A correlation in the hard-core lattice gas on the prismatic pentagonal lattice

The infinite prismatic pentagonal lattice has sites A, B and C in each cell (x,y). The bonds are A–B, A–B(−1,0), A–C(0,−1), B–C, C–C(1,0) and their translates, where a bare letter means cell 0. Each site holds n = 0 or 1 particles. The Boltzmann weight has a factor (1 − nᵢnⱼ) for each bond and (1/2)^nᵢ for each site. Bound ⟨nᵢnⱼ⟩ on sites B and C(0,−1), averaged over the lattice's symmetries, in any periodic Gibbs state.

Bounds are rounded outwards (lower ones down, upper ones up), and the gaps between them come from the printed numbers.

Averaging over lattice symmetries keeps a state Gibbs. In a Gibbs state any finite set of free sites has Boltzmann probabilities given its boundary (the Dobrushin–Lanford–Ruelle equations), but the boundary's distribution is unknown. So any quantity's average lies between its least and greatest conditional mean, and terms that average to zero by symmetry may be added to it first. The tables give these conditional means, with one boundary state for each distinct row of means, and in each ⟨X⟩ is the wanted average. Boundary states that break an exclusion, or leave the free sites no allowed state, cannot occur and are left out.

Let site 0 = A be free, with the boundary 1 = B, 2 = B(−1,0), 3 = C(0,−1). Take X = (n₁n₃ + n₂n₃)/2, Y = n₀ and V = (n₁ + n₂)/2. By symmetry ⟨Y⟩ = ⟨V⟩.
boundary | odds 0:1 | X | Y | V | X + (3/4)(Y − V)
000 | 2:1 | 0 | 1/3 | 0 | 1/4
001 | 1:0 | 0 | 0 | 0 | 0
010 | 1:0 | 0 | 0 | 1/2 | −0.375
011 | 1:0 | 1/2 | 0 | 1/2 | 0.125
110 | 1:0 | 0 | 0 | 1 | −0.750
111 | 1:0 | 1 | 0 | 1 | 1/4
X is least at 000, 001 and two other rows, so ⟨X⟩ ≥ 0. X + (3/4)(Y − V) is greatest at 000 and 111, so ⟨X⟩ ≤ 1/4.

Let sites 0 = C(0,−1) and 1 = A be free, with the boundary 2 = B(0,−1), 3 = C(1,−1), 4 = C(−1,−1), 5 = B, 6 = B(−1,0). Take X = (n₀n₅ + n₀n₆)/2, Y = n₁, V = (n₅ + n₆)/2 and W = (n₃n₅ + n₄n₆)/2. By symmetry ⟨Y⟩ = ⟨V⟩ and ⟨X⟩ = ⟨W⟩.
boundary | odds 00:01:10 | X | Y | V | W | X + (3/16)(Y − V) − (1/4)(X − W)
00000 | 2:1:1 | 0 | 1/4 | 0 | 0 | 0.047
00001 | 2:0:1 | 1/6 | 0 | 1/2 | 0 | 0.031
00011 | 2:0:1 | 1/3 | 0 | 1 | 0 | 1/16
00100 | 2:1:0 | 0 | 1/3 | 0 | 0 | 1/16
00101 | 1:0:0 | 0 | 0 | 1/2 | 1/2 | 0.031
00110 | 1:0:0 | 0 | 0 | 1/2 | 0 | −0.094
00111 | 1:0:0 | 0 | 0 | 1 | 1/2 | −0.063
01111 | 1:0:0 | 0 | 0 | 1 | 1 | 1/16
10011 | 1:0:0 | 0 | 0 | 1 | 0 | −0.188
X is least at 00000, 00100 and five other rows, so ⟨X⟩ ≥ 0. X + (3/16)(Y − V) − (1/4)(X − W) is greatest at 00011, 00100 and 01111, so ⟨X⟩ ≤ 1/16.

Using every such identity gives a linear program for the boundary states' probabilities. Each row below adds one set of free sites, which replaces any that it contains. Gaps are relative to |⟨nᵢnⱼ⟩|, which is 0.0360 at the last row's midpoint.
region added | unknowns | ⟨nᵢnⱼ⟩ ≥ | ⟨nᵢnⱼ⟩ ≤ | gap | time
each single site | 15 | 0.000 | 0.250 | 694% | 0.01 s
B(−1,0), A | 19 | 0.000 | 0.068 | 189% | <0.01 s
C(0,−1), A | 30 | 0.000 | 0.049 | 136% | 0.01 s
C, C(1,0) | 54 | 0.000 | 0.045 | 125% | 0.02 s
A, B, A(1,0) | 58 | 0.020 | 0.045 | 69% | 0.02 s
B(−1,0), C(−1,0), A | 86 | 0.032 | 0.044 | 33% | 0.04 s
C(0,−1), A, B, A(1,0) | 88 | 0.032 | 0.044 | 33% | 0.03 s
C(0,−1), C(1,−1), A, B, A(1,0) | 72 | 0.0327 | 0.0410 | 23% | 0.01 s
C(1,−1), A, B, A(1,0), B(1,0), A(2,0) | 124 | 0.0329 | 0.0408 | 22% | 0.04 s
B(−1,0), C(−1,0), A, B, C, B(−1,1), A(0,1) | 308 | 0.0341 | 0.0378 | 10% | 0.3 s

In row 10, the range is [0.0000, 0.1112] from one region and its own symmetries alone, [0.0285, 0.0456] with identities between single sites and [0.0336, 0.0385] with some of those between pairs. The largest shifts, in total variation, that each neighbour alone can cause in a site's distribution sum to as much as 4×1/3 ≈ 1.33, so Dobrushin's criterion does not apply. With the weight (1/2)^(nᵢ) changed to w^(nᵢ), row 10 gives [0.0134, 0.0142] at w = 1/5, [0.0235, 0.0255] at w = 1/3, [0.0426, 0.0482] at w = 2/3 and [0.0483, 0.0555] at w = 4/5.